Order of two Bloch levels at P in a body-centred cubic lattice with space group Im3̄m

A particle in the infinite continuum has H = −∇² + V, with

V = −2 C₁
C₁ = cos 2x cos y cos z + cyclic

Lengths are in units of a/2π and energies of (2πħ/a)²/2m, for a cube of side a. Reciprocal vectors G = (h, j, l) have integer entries with h + j + l even, and |G|² = h² + j² + l².

At Bloch vectors ±k, with k = (1/2, 1/2, 1/2), sector A is even under (x, y, z) → (−z, y, −x) and (x, z, y), and odd under (−x, y, z). Sector B is even under (x, −y, z) and (−z, y, −x), and odd under (−x, y, z). Bound their lowest levels, E_A and E_B, and Δ = E_B − E_A. “+ cyclic” adds the two images, under x → y → z → x, of all the terms before it in its sum.

Bounds are rounded outwards (lower ones down, upper ones up), and each term in a sum's upper bound is rounded up. Percentages and bounds on Δ come from the printed numbers.

Term by term, V ≥ v = −(2×3) = −6.

Sector A has symmetrized waves of kinetic energy 0.75, 2.75, 4.75, …, of which seven are needed.

function | kinetic energy t | mean square
f₁ = sin(x/2) sin(y/2) sin(z/2) | 0.75 | 1/8
f₂ = sin(3x/2) sin(y/2) sin(z/2) + cyclic | 2.75 | 3/8
f₃ = sin(3x/2) sin(3y/2) sin(z/2) + cyclic | 4.75 | 3/8
f₄ = sin(5x/2) sin(y/2) sin(z/2) + cyclic | 6.75 | 3/8
f₅ = sin(3x/2) sin(3y/2) sin(3z/2) | 6.75 | 1/8
f₆ = sin(5x/2) sin(3y/2) sin(z/2) + sin(5x/2) sin(y/2) sin(3z/2) + cyclic | 8.75 | 3/4
f₇ = sin(5x/2) sin(3y/2) sin(3z/2) + cyclic | 10.75 | 3/8

C₁f₁ = −(1/8) f₂ + (1/4) f₃ + (1/8) f₄ − (3/8) f₅ − (1/8) f₆ + (1/8) f₇
Vf₁ = 0.25 f₂ − 0.5 f₃ − 0.25 f₄ + 0.75 f₅ + 0.25 f₆ − 0.25 f₇

So f₁ has energy θ = 0.75, and squared couplings (after normalization) w₂ = 0.25²×3 = 0.1875, w₃ = 0.5²×3 = 0.75, w₄ = 0.25²×3 = 0.1875, w₅ = 0.75² = 0.5625, w₆ = 0.25²×6 = 0.375 and w₇ = 0.25²×3 = 0.1875. W = V − v is nonnegative with mean 6 in f₁, so Cauchy–Schwarz gives W ≥ |Wf₁⟩⟨Wf₁|/⟨f₁, Wf₁⟩ (Aronszajn). This rank-one term lifts the lowest level of −∇² + v from −5.25 to at least E, for any E between that and the next level, −3.25, at which Σ w/(t + v − E) ≤ 6²/(E + 5.25) − 6. At E = −3.27 the left side is 0.1875/0.02 + 0.75/2.02 + 0.75/4.02 + 0.375/6.02 + 0.1875/8.02 ≤ 9.375 + 0.372 + 0.187 + 0.063 + 0.024 = 10.021 and the right is at least 12.181, so E_A ≥ −3.27. V averages 0 in f₃, so f₁ + u f₃ has energy (0.75 − 3 u + 14.25 u²)/(1 + 3 u²), and u = 0.12 gives E_A ≤ 0.58.

Sector B starts at t = 0.75, 2.75, 2.75, …, of which twelve are needed.

function | t | mean square
g₁ = sin(x/2) cos(y/2) sin(z/2) | 0.75 | 1/8
g₂ = sin(3x/2) cos(y/2) sin(z/2) + sin(x/2) cos(y/2) sin(3z/2) | 2.75 | 1/4
g₃ = sin(x/2) cos(3y/2) sin(z/2) | 2.75 | 1/8
g₄ = sin(3x/2) cos(y/2) sin(3z/2) | 4.75 | 1/8
g₅ = sin(5x/2) cos(y/2) sin(z/2) + sin(x/2) cos(y/2) sin(5z/2) | 6.75 | 1/4
g₆ = sin(3x/2) cos(3y/2) sin(3z/2) | 6.75 | 1/8
g₇ = sin(x/2) cos(5y/2) sin(z/2) | 6.75 | 1/8
g₈ = sin(5x/2) cos(3y/2) sin(z/2) + sin(x/2) cos(3y/2) sin(5z/2) | 8.75 | 1/4
g₉ = sin(5x/2) cos(y/2) sin(3z/2) + sin(3x/2) cos(y/2) sin(5z/2) | 8.75 | 1/4
g₁₀ = sin(3x/2) cos(5y/2) sin(z/2) + sin(x/2) cos(5y/2) sin(3z/2) | 8.75 | 1/4
g₁₁ = sin(5x/2) cos(3y/2) sin(3z/2) + sin(3x/2) cos(3y/2) sin(5z/2) | 10.75 | 1/4
g₁₂ = sin(3x/2) cos(5y/2) sin(3z/2) | 10.75 | 1/8

C₁g₁ = (1/8) g₂ + (1/8) g₃ − (1/4) g₄ − (1/8) g₅ − (1/8) g₆ + (1/8) g₇ − (1/8) g₈ + (1/8) g₉ − (1/8) g₁₀ + (1/8) g₁₁ + (1/8) g₁₂
Vg₁ = −0.25 g₂ − 0.25 g₃ + 0.5 g₄ + 0.25 g₅ + 0.25 g₆ − 0.25 g₇ + 0.25 g₈ − 0.25 g₉ + 0.25 g₁₀ − 0.25 g₁₁ − 0.25 g₁₂

Here θ = 0.75, and w₂ = 0.25²×2 = 0.125, w₃ = 0.25² = 0.0625, w₄ = 0.5² = 0.25, w₅ = 0.25²×2 = 0.125, w₆ = 0.25² = 0.0625, w₇ = 0.25² = 0.0625, w₈ = 0.25²×2 = 0.125, w₉ = 0.25²×2 = 0.125, w₁₀ = 0.25²×2 = 0.125, w₁₁ = 0.25²×2 = 0.125 and w₁₂ = 0.25² = 0.0625. Now W has mean 6, and E = −3.27 lies between −5.25 and −3.25. The sum is 0.1875/0.02 + 0.25/2.02 + 0.25/4.02 + 0.375/6.02 + 0.1875/8.02 ≤ 9.375 + 0.124 + 0.063 + 0.063 + 0.024 = 9.649, against 6²/1.98 − 6 ≥ 12.181, so E_B ≥ −3.27. V averages 0.5 in g₂, so g₁ + u g₂ has energy (0.75 − u + 6.5 u²)/(1 + 2 u²), and u = 0.098 gives E_B ≤ 0.71.

So far −3.85 ≤ Δ ≤ 3.98, which leaves the order open. Now let P project on a sector's n functions of least kinetic energy, listed above or not. Ritz's upper bound ignores the rest. Schur's lower bound keeps the couplings to them, but lowers V to −6 among them. Aronszajn's lowers W = V + 6 ≥ 0 to WP(PWP)⁻¹PW, and also bounds the second level, which Temple's inequality needs.

sector | n | Ritz (upper) | Schur | Aronszajn | Temple | (upper − best lower)/splitting | time
A | 1 | 0.75 | −3.31 | −3.27 | no bound | 659% | 3 ms
A | 3 | 0.33 | −0.78 | −0.60 | −9.47 | 152% | 2 ms
A | 7 | −0.031 | −0.128 | −0.117 | −0.481 | 14% | 2 ms
A | 16 | −0.0898 | −0.0938 | −0.0935 | −0.1306 | 0.61% | 3 ms
A | 39 | −0.0929473 | −0.0929575 | −0.0929572 | −0.0931757 | 0.0016% | 4 ms
B | 1 | 0.75 | −3.30 | −3.27 | no bound | 659% | 3 ms
B | 3 | 0.68 | −1.41 | −1.35 | no bound | 333% | 3 ms
B | 8 | 0.58 | 0.39 | 0.40 | 0.25 | 29% | 3 ms
B | 22 | 0.5185 | 0.5170 | 0.5170 | 0.5091 | 0.25% | 4 ms
B | 50 | 0.517479 | 0.517454 | 0.517454 | 0.517179 | 0.0041% | 6 ms
B | 112 | 0.51745867 | 0.51745859 | 0.51745859 | 0.51745711 | 1.3×10⁻⁵% | 18 ms

Hence 0.61040589 ≤ Δ ≤ 0.61041587, and A is lower. Among all the levels at this k (uncertified), E_A is band 1 and E_B is shared by bands 2 to 4.

First-order perturbation theory gives Δ = 0, missing the splitting. Second order gives 0.75 − 0.1875/2 − 0.75/4 − 0.75/6 − 0.375/8 − 0.1875/10 ≈ 0.2781 for A, which is provably too high, by about 61% of |Δ|. For B it gives 0.75 − 0.1875/2 − 0.25/4 − 0.25/6 − 0.375/8 − 0.1875/10 ≈ 0.4865, which is provably too low, by about 5.1% of |Δ|.

Against E_B ≈ 0.5175, at n = 8 the Ritz value, 0.5738, is 0.0563 too high and the Schur bound, 0.3974, is 0.1201 too low. The omitted part of the state has mean kinetic energy 9.4 and mean potential −0.2 (uncertified), where the bound assumes −6. Giving every omitted function the least of their kinetic energies, 8.75, makes the Schur bound 0.3594, which multiplies its error by 1.3.